Ground-state bootstrap of a loop of four Josephson junctions

Superconducting islands 1, 2 and 3 and the ground, 0, are joined by the junctions 1–0, 1–2, 2–3 (two pairs at a time, flux phase π/2) and 3–0 (area 0.75). A junction of the default area, 1, has capacitance C and Josephson energy 6, in units of e²/2C. A further capacitance C joins each of 1–2 and 2–3. H = 4nᵀc⁻¹n + V, where c is the capacitance matrix in units of C, nⱼ = −i ∂/∂φⱼ counts Cooper pairs, with no cut-off, and
  V = −6 cos φ₁ − 4.5 cos φ₃ − 6 cos(φ₁ − φ₂) + 6 sin(2φ₂ − 2φ₃).
Bound the ground energy E₀ on both sides.

Bounds are rounded outwards (lower ones down, upper ones up). Gaps and growth factors come from the printed numbers.

Here c = [3, −2, 0; −2, 4, −2; 0, −2, 2.75], so the charging energy is 2.8n₁² + 4.4n₁n₂ + 3.2n₁n₃ + 3.3n₂² + 4.8n₂n₃ + 3.2n₃². For an angle θ, write i[H, θ] = 2κm with [θ, m] = i, and V′ = i[m, V]. The stationarity of m sin tθ is the recursion 2κt⟨m cos tθ m⟩ = ⟨V′ sin tθ⟩ − ½κt³⟨cos tθ⟩. For instance, at t = 1:
  θ = φ₁: κ = 2.8, m = (14n₁ + 11n₂ + 8n₃)/14, V′ = (42 sin φ₁ + 18 sin φ₃ + 9 sin(φ₁ − φ₂) + 18 cos(2φ₂ − 2φ₃))/7
    ⟨m cos θ m⟩ = (210 − 98⟨cos φ₁⟩ + 45⟨cos φ₂⟩ − 210⟨cos 2φ₁⟩ − 90⟨cos(φ₁ + φ₃)⟩ + 90⟨cos(φ₁ − φ₃)⟩ − 45⟨cos(2φ₁ − φ₂)⟩ + 90⟨sin(φ₁ + 2φ₂ − 2φ₃)⟩ + 90⟨sin(φ₁ − 2φ₂ + 2φ₃)⟩)/392
  θ = φ₁ − φ₂: κ = 1.7, m = (6n₁ − 11n₂ − 8n₃)/17, V′ = (36 sin φ₁ − 36 sin φ₃ + 102 sin(φ₁ − φ₂) − 36 cos(2φ₂ − 2φ₃))/17
    ⟨m cos θ m⟩ = (1020 + 360⟨cos φ₂⟩ − 289⟨cos(φ₁ − φ₂)⟩ − 360⟨cos(2φ₁ − φ₂)⟩ + 360⟨cos(φ₁ − φ₂ + φ₃)⟩ − 360⟨cos(φ₁ − φ₂ − φ₃)⟩ − 1020⟨cos(2φ₁ − 2φ₂)⟩ − 360⟨sin(φ₁ + φ₂ − 2φ₃)⟩ − 360⟨sin(φ₁ − 3φ₂ + 2φ₃)⟩)/1156

For a real periodic F, H is the local energy ε = (H exp F)/exp F plus a positive form in the operators ∂ⱼ − ∂ⱼF. Take
  F = 0.8 cos φ₁ + 0.6 cos φ₃ + 1.1 cos(φ₁ − φ₂) − 0.5 sin(2φ₂ − 2φ₃)
  ∂₁F = −0.8 sin φ₁ − 1.1 sin(φ₁ − φ₂)
  ∂₂F = 1.1 sin(φ₁ − φ₂) − cos(2φ₂ − 2φ₃)
  ∂₃F = −0.6 sin φ₃ + cos(2φ₂ − 2φ₃)
  ε = −3.3505 − 3.76 cos φ₁ − 0.528 cos φ₂ − 2.58 cos φ₃ + 0.896 cos 2φ₁ + 0.768 cos(φ₁ + φ₃) − 0.768 cos(φ₁ − φ₃) − 4.13 cos(φ₁ − φ₂) + 0.576 cos 2φ₃ + 0.528 cos(2φ₁ − φ₂) − 0.528 cos(φ₁ − φ₂ + φ₃) + 0.528 cos(φ₁ − φ₂ − φ₃) + 0.48 sin(2φ₂ − φ₃) + 1.0285 cos(2φ₁ − 2φ₂) + 0.33 sin(φ₁ + φ₂ − 2φ₃) + 2.6 sin(2φ₂ − 2φ₃) − 0.48 sin(φ₁ + 2φ₂ − 2φ₃) − 0.48 sin(φ₁ − 2φ₂ + 2φ₃) − 0.48 sin(2φ₂ − 3φ₃) + 0.33 sin(φ₁ − 3φ₂ + 2φ₃) − 0.85 cos(4φ₂ − 4φ₃)
A sum of squares proves ε ≥ −13.6, so E₀ ≥ −13.6.

At level L, an operator O combines products of up to L of V's exponentials, and of up to L − 1 with one nⱼ. Every state has ⟨O†O⟩ ≥ 0, and the ground state is stationary and has ⟨O†[H, O]⟩ ≥ 0 too. The least and greatest ⟨H⟩ that they allow bound E₀, by exactly checked semidefinite duals. The gap is from the lower bound to the best trial energy, relative to the zero-point energy, E₀ − min V ≈ 9.91.

L | operators | lower, from ⟨O†O⟩ alone | lower | upper | gap | seconds
1 | 12 | −13.71 | −13.42 | none | 0.14 | 0.1
2 | 68 | −12.150 | −12.110 | −5.37 | 0.0031 | 110

Trial states give E₀ ≤ −7.88 (a product state) and E₀ ≤ −12.079 (all |nⱼ| ≤ 9). With constraints left out at level 2:

restriction | lower | distance from the best trial energy grows by
only multiples of one term's angle | −12.19 | ×3.6
no new operator uses φ₁ | −12.29 | ×6.8
no new operator uses φ₃ | −12.31 | ×7.5

The constraints bound other means too. The last two columns are uncertified.

mean of | certified at level 2, with ⟨H⟩ ≤ the trial energy | an optimum of ⟨O†O⟩ ≥ 0 at level 1 | product state
cos φ₁ | [0.764, 0.776] | 0.79 | 0.81
cos(φ₁ − φ₂) | [0.8104, 0.8198] | 0.84 | 0.61

The harmonic approximation min V + ½Σω, with min V ≈ −21.986 and ω ≈ 5.22, 6.82, 9.36, gives −11.286, which is provably too high.